TM gap above band 1 of a hexagonal photonic crystal of round rods, with plane group p6mm

Light in the plane of an infinite crystal obeys −∇²E = (2πν)² εE, for the field perpendicular to the plane, where ν is 1 over the vacuum wavelength. The cell is spanned by two unit vectors 120° apart. With centres in fractional coordinates, ε = 12 in a disc of radius 0.19 centred at (0, 0); and ε = 1 elsewhere. Bound max ν₁(k) and min ν₂(k) over the Brillouin zone.

Bounds, including that on |k|, are rounded outwards (lower ones down, upper ones up). So are the percentages that bound gap/midgap, which come from the printed bounds on ν.

Wave vectors are listed in the reciprocal basis, so exp(2πi G·r) is periodic for integers G = (h, j), and |G|² = (4/3)[h² + hj + j²]. The discs fill f = π×0.19²/(√3/2) ≈ 0.1310 of the cell. So ε has mean 2.441 and Fourier coefficients 11 × f F S, where F = 2J₁(x)/x at x = 2π|G| × radius, and S is the mean of exp(−2πi G·r) over the centres. These are the first few, with each entry calculated from unrounded values:

G | G² | x | F | S | coefficient
(1, 0) | 4/3 | 1.38 | 0.781 | 1 | 1.124
(1, 1) | 4 | 2.39 | 0.438 | 1 | 0.631
(2, 0) | 16/3 | 2.76 | 0.307 | 1 | 0.443
(2, 1) | 28/3 | 3.65 | 0.042 | 1 | 0.060
(3, 0) | 12 | 4.14 | −0.056 | 1 | −0.081
(2, 2) | 16 | 4.78 | −0.123 | 1 | −0.177
(3, 1) | 52/3 | 4.97 | −0.130 | 1 | −0.188

Write [g] for a function's matrix in the kept plane waves. Ritz's method, with [ε], gives upper bounds. By Cauchy–Schwarz, multiplication by a positive g is at least the operator that is [1/g]⁻¹ on those waves and 0 on the rest. Apply that to g = c − ε, with a constant c > 12. The omitted waves then decouple and see ε = c. So replacing [ε] by c − [1/g]⁻¹ gives lower bounds, so long as each omitted wave has |k + G|² ≥ cν².

For example, at k = (1/2, 0) keep the two waves with |k + G|² = 1/3, the next having 1. The better standing wave puts 0.1310 + 0.1022 of its square in the discs, so its Ritz value is ν² ≈ (1/3)/(0.2332×12 + 0.7668×1), and ν₁ ≤ 0.306. For ν = 0.234, c ≈ 18.26, and the replacement's larger eigenvalue is c − 1/(0.2332×0.15974 + 0.7668×0.057937) ≈ 6.017, at most |k|²/ν² ≈ 6.088. So ν₁ ≥ 0.234 there.

Symmetry and time reversal leave 1/12 of the zone, a triangle with corners Γ = (0, 0), M = (1/2, 0) and K = (1/3, 1/3). There |k| ≤ 0.66667, so c = (least omitted |G| − 0.66667)²/0.62², rounded down, serves up to ν = 0.62. Where a coarse search puts the edges:

waves | next G² | c | ν₁ at K | ν₂ at M | time
13 | 16/3 | 7.02 | ≤ 0.287, no lower bound | ≤ 0.482, no lower bound | 3 ms
43 | 52/3 | 31.8 | [0.2776, 0.2827] | [0.4532, 0.4631] | 11 ms
121 | 48 | 101 | [0.28164, 0.28242] | [0.4604, 0.4620] | 39 ms
349 | 388/3 | 298 | [0.28223, 0.28238] | [0.46145, 0.46175] | 0.5 s

With 349 waves, the symmetry points and corners have:

k | vacuum ν² | ν₁ | ν₂
Γ | 0, 4/3 (×6) | [0.000, 0.001] | [0.583, 0.584]
M | 1/3 (×2) | [0.269, 0.270] | [0.461, 0.462]
K | 4/9 (×3) | [0.282, 0.283] | [0.509, 0.510]

The quadratic form is convex in k. So on a triangle, the top Ritz value in the centre's lowest state is greatest at a corner, and bounds ν₁ from above. Five triangles give ν₁ ≤ 0.3090, as the worst cell keeps the better bound that the same test gave on a larger cell, from which it was cut:

corners | its ν there | bound kept from a larger cell
Γ, (1/4, 0), (1/6, 1/6) | 0.0286, 0.1783, 0.2053 | –
(1/6, 1/6), (1/3, 1/12), K | 0.2203, 0.2472, 0.3211 | 0.3090 on (1/6, 1/6), M, K
(1/4, 0), (1/3, 1/12), (1/6, 1/6) | 0.1781, 0.2518, 0.1992 | –
(1/4, 0), M, (1/3, 1/12) | 0.1967, 0.2971, 0.2450 | –
(1/3, 1/12), M, K | 0.2601, 0.2752, 0.2995 | –

For ν₂, take the lower-bound form, replace it by its tangent in k at the centre, and add a large penalty, of rank one, on its own lowest state there. The least eigenvalue is then at most ν₂², and concave in k, so it's least at a corner. Five triangles give ν₂ ≥ 0.4358:

corners | its ν there
Γ, (1/4, 0), (1/6, 1/6) | 0.5707, 0.5036, 0.4926
(1/6, 1/6), (1/3, 1/12), K | 0.4844, 0.4721, 0.4754
(1/4, 0), (1/3, 1/12), (1/6, 1/6) | 0.5044, 0.4717, 0.4985
(1/4, 0), M, (1/3, 1/12) | 0.4923, 0.4358, 0.4769
(1/3, 1/12), M, K | 0.4648, 0.4476, 0.4847

Now bisect the worst cell repeatedly, each half keeping its parent's bound if that is better.

triangles | max ν₁ ≤ | min ν₂ ≥ | gap/midgap ≥ | time
1 + 1 | 0.3498 | 0.4143 | 16.8% | 0.1 s
5 + 5 | 0.3090 | 0.4358 | 34.0% | 0.5 s
20 + 20 | 0.2829 | 0.4612 | 47.9% | 2.3 s
80 + 80 | 0.2824 | 0.4614 | 48.1% | 9.0 s

So 0.2824 < ν < 0.4614 has no TM mode. Conversely ν₁ ≥ 0.28223 at K and ν₂ ≤ 0.46175 at M, which encloses both edges and limits the ratio to 48.3%. Before rounding, the cutoff's uncertainty in those two levels makes up nearly all of the enclosures' combined width. Those two Ritz states hold 92% and 54% of their electric energy where ε = 12.

TE modes fill this gap: band 1 runs from 0 at Γ to above 0.509 at K.

With 151 waves and other sizes:

radius | max ν₁ | min ν₂
0.16 | [0.310, 0.312] | [0.508, 0.511]
0.18 | [0.290, 0.292] | [0.476, 0.479]
0.2 | [0.273, 0.275] | [0.443, 0.446]
0.22 | [0.259, 0.261] | [0.412, 0.414]

Raising ε anywhere lowers every frequency, so 0.312 < ν < 0.412 stays free of TM modes even if each radius errs independently by up to 0.03.